Bounds without integrals for an oscillator with a non-polynomial term in five dimensions

(a) A particle in five dimensions has H = −∇² + V with V = r²/4 + 10/√(1 + r²) (ħ²/2m = 1). E₀ is its lowest energy with angular momentum ℓ = 1. Enclose E₀ between the extremes of local energies.
(b) As in (a), with V = r²/4 + 16/√(1 + r²).

Bounds are rounded outwards (lower ones down, upper ones up). Gaps and percentages come from the rounded numbers as printed.

(a) Writing ψ = rYf(r), with Y a spherical harmonic, makes f a radial function in 7 dimensions, with ∇²f = f″ + 6f′/r and weight r⁶. Put y = 1/√(1 + r²) ∈ (0, 1], so that y′ = −ry³, r² = 1/y² − 1 and V = 1/(4y²) − 1/4 + 10y.

The positive function φ = exp(−∫W dr) has the local energy U = Hφ/φ = V + div W − W², where div W = W′ + 6W/r. Barta's inequality gives E₀ ≥ inf U. If φ has finite energy, its energy is an average of U, so E₀ ≤ sup U too.

With W = r(a + by), U = (1/4 − a²)/y² − 2ab/y + a² − b² + 7a − 1/4 + (2ab + 6b + 10)y + b²y² + by³, and inf U is largest near a = 0.500 and b = −0.575. For W = r(1/2 − 3y/5),
  div W = 7/2 − 18y/5 − 3y³/5 and W² = 1/(4y²) − 3/(5y) + 11/100 + 3y/5 − 9y²/25
  U = 3/(5y) + 157/50 + 29y/5 + 9y²/25 − 3y³/5
  y(U − 55/8) = 3/5 − 747y/200 + 29y²/5 + 9y³/25 − 3y⁴/5 = (y − 3/10)²[(1 − y)(3/5 + 3y/5) + 529/160] + (7791/4000)(y − 5/14)² ≥ 0
so E₀ ≥ 55/8 = 6.875.

The same form can make sup U small instead. For W = r(33/50 − 11y/10),
  div W = 231/50 − 33y/5 − 11y³/10 and W² = 1089/(2500y²) − 363/(250y) + 484/625 + 363y/250 − 121y²/100
  U = −116/(625y²) + 363/(250y) + 8989/2500 + 487y/250 + 121y²/100 − 11y³/10
  y²(7037/1000 − U) = 116/625 − 363y/250 + 17207y²/5000 − 487y³/250 − 121y⁴/100 + 11y⁵/10 = (y − 3/10)²[(1 − y)[(1 − y)(33/20 + 11y/10) + 177/1000] + 13391/80000] + (9/128)(y − 221/750)² ≥ 0
so E₀ ≤ 7037/1000 = 7.037. Here W → ∞ as r → ∞, so φ decays.

With W = r(a + by + ky²), U = (1/4 − a²)/y² − 2ab/y + a² − 2ak − b² + 7a − 1/4 + (2ab − 2bk + 6b + 10)y + (2ak + b² − k² + 5k)y² + (2bk + b)y³ + (k² + 2k)y⁴, and inf U is largest near a = 0.500, b = −0.421 and k = −0.517. For W = r(1/2 − 7y/16 − 7y²/16),
  div W = 7/2 − 21y/8 − 35y²/16 − 7y³/16 − 7y⁴/8 and W² = 1/(4y²) − 7/(16y) − 127/256 + 105y/128 + 7y²/16 − 49y³/128 − 49y⁴/256
  U = 7/(16y) + 959/256 + 839y/128 − 21y²/8 − 7y³/128 − 175y⁴/256
  y(U − 173/25) = 7/16 − 20313y/6400 + 839y²/128 − 21y³/8 − 7y⁴/128 − 175y⁵/256 = (y − 3/10)²[(1 − y)(20433/5120 + 147y/128 + 175y²/256) + 22247/25600] + (1/32)(y − 1/20)² + 23/640000 + 481y/512000 ≥ 0
so E₀ ≥ 173/25 = 6.92.

So 6.920 ≤ E₀ ≤ 7.037, a gap of 6.8% of the height above the bottom of the well (1.71). Numerically (uncertified) E₀ ≈ 6.9834. On the same scale the lower bounds 6.875 and 6.920 miss it by 6.3% and 3.7%, and the upper by 3.1%.

(b) Put y = 1/√(1 + r²) ∈ (0, 1], so that y′ = −ry³, r² = 1/y² − 1 and V = 1/(4y²) − 1/4 + 16y.

With W = r(a + by), U = (1/4 − a²)/y² − 2ab/y + a² − b² + 7a − 1/4 + (2ab + 6b + 16)y + b²y² + by³, and inf U is largest near a = 0.500 and b = −0.831. For W = r(1/2 − 3y/4),
  div W = 7/2 − 9y/2 − 3y³/4 and W² = 1/(4y²) − 3/(4y) + 5/16 + 3y/4 − 9y²/16
  U = 3/(4y) + 47/16 + 43y/4 + 9y²/16 − 3y³/4
  y(U − 69/8) = 3/4 − 91y/16 + 43y²/4 + 9y³/16 − 3y⁴/4 = (y − 1/3)²[(1 − y)(11/16 + 3y/4) + 85/624] + (392/39)(y − 43/168)² ≥ 0
so E₀ ≥ 69/8 > 8.62.

The same form can make sup U small instead. For W = r(3/4 − 9y/5),
  div W = 21/4 − 54y/5 − 9y³/5 and W² = 9/(16y²) − 27/(10y) + 1071/400 + 27y/10 − 81y²/25
  U = −5/(16y²) + 27/(10y) + 929/400 + 5y/2 + 81y²/25 − 9y³/5
  y²(893/100 − U) = 5/16 − 27y/10 + 2643y²/400 − 5y³/2 − 81y⁴/25 + 9y⁵/5 = (y − 1/4)²[(1 − y)[(1 − y)(63/50 + 9y/5) + 49/16] + 2079/83200] + (42849/83200)(y − 233/828)² ≥ 0
so E₀ ≤ 893/100 = 8.93. Here W → ∞ as r → ∞, so φ decays.

So 8.62 ≤ E₀ ≤ 8.93, a gap of 21% of the height above the bottom of the well (1.49). Numerically (uncertified) E₀ ≈ 8.798. On the same scale the lower bound misses it by 12%, and the upper by 8.9%.